Bounds on the spread of a 4a′ hole in cis-nitrous acid

cis-Nitrous acid, HONO, is a chain H–O–N–O′ with dihedral angle τ (0° is cis), with z pointing from O to N and H in the yz plane on the +y side. It has O–H = 0.99 Å, O–N = 1.37 Å, O′–N = 1.18 Å, ∠HON = 106°, ∠O′NO = 114° and τ = 0°. Ĥ is the Coulomb Hamiltonian of 18 electrons (6 more are frozen) in 11 orbitals: 4a′² 5a′² 6a′² 7a′² 8a′² 1a″² 9a′² 2a″² 10a′² of Hartree–Fock (RHF) in cc-pVDZ, and the lowest 2 of the 4 virtual combinations closest to the STO-3G space. Its rounded integrals define a finite-basis problem, not the continuum one. Energies are in eV, with totals counted from E(RHF) = −204.660 Eh. The Fock levels are 4a′ −43.98 (43% on O′), 5a′ −38.42 (56% on O), 6a′ −26.19 (36% on N), 7a′ −21.06 (51% on O′), 8a′ −20.21 (36% on O′), 1a″ −18.78 (38% on N), 9a′ −16.43 (51% on O), 2a″ −14.31 (63% on O), 10a′ −12.68 (52% on O′), 3a″ 4.12 (58% on N) and 11a′ 12.27 (39% on N). Percentages are uncertified weights of orbitals on atoms and, below, of vectors in excitations i → a of the RHF determinant (only the largest are listed).

ψ is the lowest of 642 ¹A′ states (in Cs). An electron is suddenly removed from 4a′. Bound the probability F(t) that the ion is left less than t above ψ, from k Lanczos steps on the normalized hole state. Their diagonal and off-diagonal elements a_k and b_k are fixed by its first 2k energy moments (ψ comes from an untimed, verified diagonalization). Bounds are rounded outwards. Widths are taken from the printed bounds; other table entries, intermediate steps and diagnostics use unrounded values.

The 4a′ spin orbital has occupation 0.9993, and its hole spreads over 2760 ²A′ states with mean a₁ = 43.973, against Koopmans' 43.98. The variance, b₁² = 6.258², is 18% 5a′ 2a″ → 3a″, 16% 5a′ 10a′ → 11a′ and 14% 6a′ 1a″ → 3a″. By Cantelli, F(36) ≤ 6.258²/(6.258² + 7.973²) ≈ 0.382 and F(60) ≥ 16.027²/(6.258² + 16.027²) ≈ 0.867.

With a₂ = 54.368 and b₂ = 14.801, the orthonormal polynomials at t = 48 are p₁ = 4.027/6.258 = 0.6435 and p₂ = (−6.368×0.6435 − 6.258)/14.801 = −0.6997. So a line at 48 can hold at most 1/(1 + 0.6435² + 0.6997²) ≈ 0.526. It does so when the Lanczos matrix is extended to 3×3 with the diagonal element 48 − 14.801×0.6435/(−0.6997) ≈ 61.6, which gives the rounded weights 0.4572 at 38.2, 0.5253 at 48 and 0.0174 at 73.7. By the Chebyshev–Markov–Stieltjes inequalities, its weight below t, without and with that line, encloses the true one: F(48) is in [0.457, 0.983]. No gap is needed.

The chain goes on with (a, b) = (60.6, 23.1), (70.9, 33.3), …, and 32 steps take 220 ms. The table bounds F(t), and its last row the most that any cell of a fine partition of the energy axis can hold:
t | k = 1 | k = 2 | k = 4 | k = 8 | k = 16 | k = 32
36 | [0, 0.382] | [0, 0.253] | [0, 0.235] | [0.001, 0.188] | [0.006, 0.142] | [0.029, 0.097]
40 | [0, 0.713] | [0, 0.695] | [0.006, 0.625] | [0.020, 0.553] | [0.049, 0.448] | [0.073, 0.341]
42 | [0, 0.910] | [0.002, 0.893] | [0.037, 0.828] | [0.071, 0.778] | [0.110, 0.720] | [0.187, 0.646]
44 | [0, 1] | [0.101, 0.949] | [0.142, 0.927] | [0.210, 0.890] | [0.316, 0.838] | [0.462, 0.749]
46 | [0.094, 1] | [0.289, 0.970] | [0.327, 0.959] | [0.423, 0.929] | [0.534, 0.890] | [0.598, 0.855]
48 | [0.292, 1] | [0.457, 0.983] | [0.508, 0.973] | [0.594, 0.950] | [0.668, 0.925] | [0.738, 0.900]
52 | [0.621, 1] | [0.667, 0.997] | [0.735, 0.988] | [0.777, 0.978] | [0.824, 0.962] | [0.867, 0.937]
60 | [0.867, 1] | [0.872, 1] | [0.904, 0.999] | [0.928, 0.996] | [0.944, 0.992] | [0.959, 0.985]
any one line | ≤ 1 | ≤ 0.91 | ≤ 0.82 | ≤ 0.73 | ≤ 0.63 | ≤ 0.48

Diagonalization (uncertified) finds the main lines 0.10 at 41.52 (8.9% 4a′ hole), 0.079 at 41.98 (10% 7a′ 1a″ 10a′ → 3a″ 11a′), 0.036 at 42.21 (7.0% 1a″ 9a′ 10a′ → 3a″ 11a′) and 0.036 at 46.70 (6.0% 8a′² 1a″ → 3a″ 11a′). The widest interval left, at t = 42, is 0.02 eV from the line at 41.98. At k = 32, the moments prove that no state of the ion holds half of the 4a′ hole, so the orbital picture fails for it.

For each hole, the same bounds on F at a window's two ends bound the weight in it:
hole | occupation | a₁ | b₁ | k | heaviest Ritz line | window | weight in it
4a′ | 0.999 | 43.97 | 6.26 | 32 | 0.465 at 41.88 | 40 to 44 | [0.122, 0.675]
5a′ | 0.998 | 38.52 | 6.77 | 32 | 0.571 at 37.00 | 35 to 39 | [0.290, 0.782]
6a′ | 0.998 | 26.20 | 6.74 | 32 | 0.539 at 22.82 | 21 to 25 | [0.469, 0.680]
7a′ | 0.999 | 21.22 | 6.19 | 32 | 0.597 at 19.05 | 17 to 21 | [0.748, 0.860]
8a′ | 0.996 | 20.34 | 6.12 | 32 | 0.490 at 16.87 | 15 to 19 | [0.520, 0.709]
1a″ | 0.979 | 19.34 | 5.83 | 32 | 0.713 at 16.86 | 15 to 19 | [0.713, 0.717]
9a′ | 0.998 | 16.45 | 6.23 | 32 | 0.868 at 14.66 | 13 to 17 | [0.898, 0.911]
2a″ | 0.977 | 14.85 | 6.57 | 32 | 0.909 at 13.09 | 11 to 15 | [0.909, 0.910]
10a′ | 0.989 | 12.97 | 6.33 | 32 | 0.914 at 11.31 | 9 to 13 | [0.913, 0.914]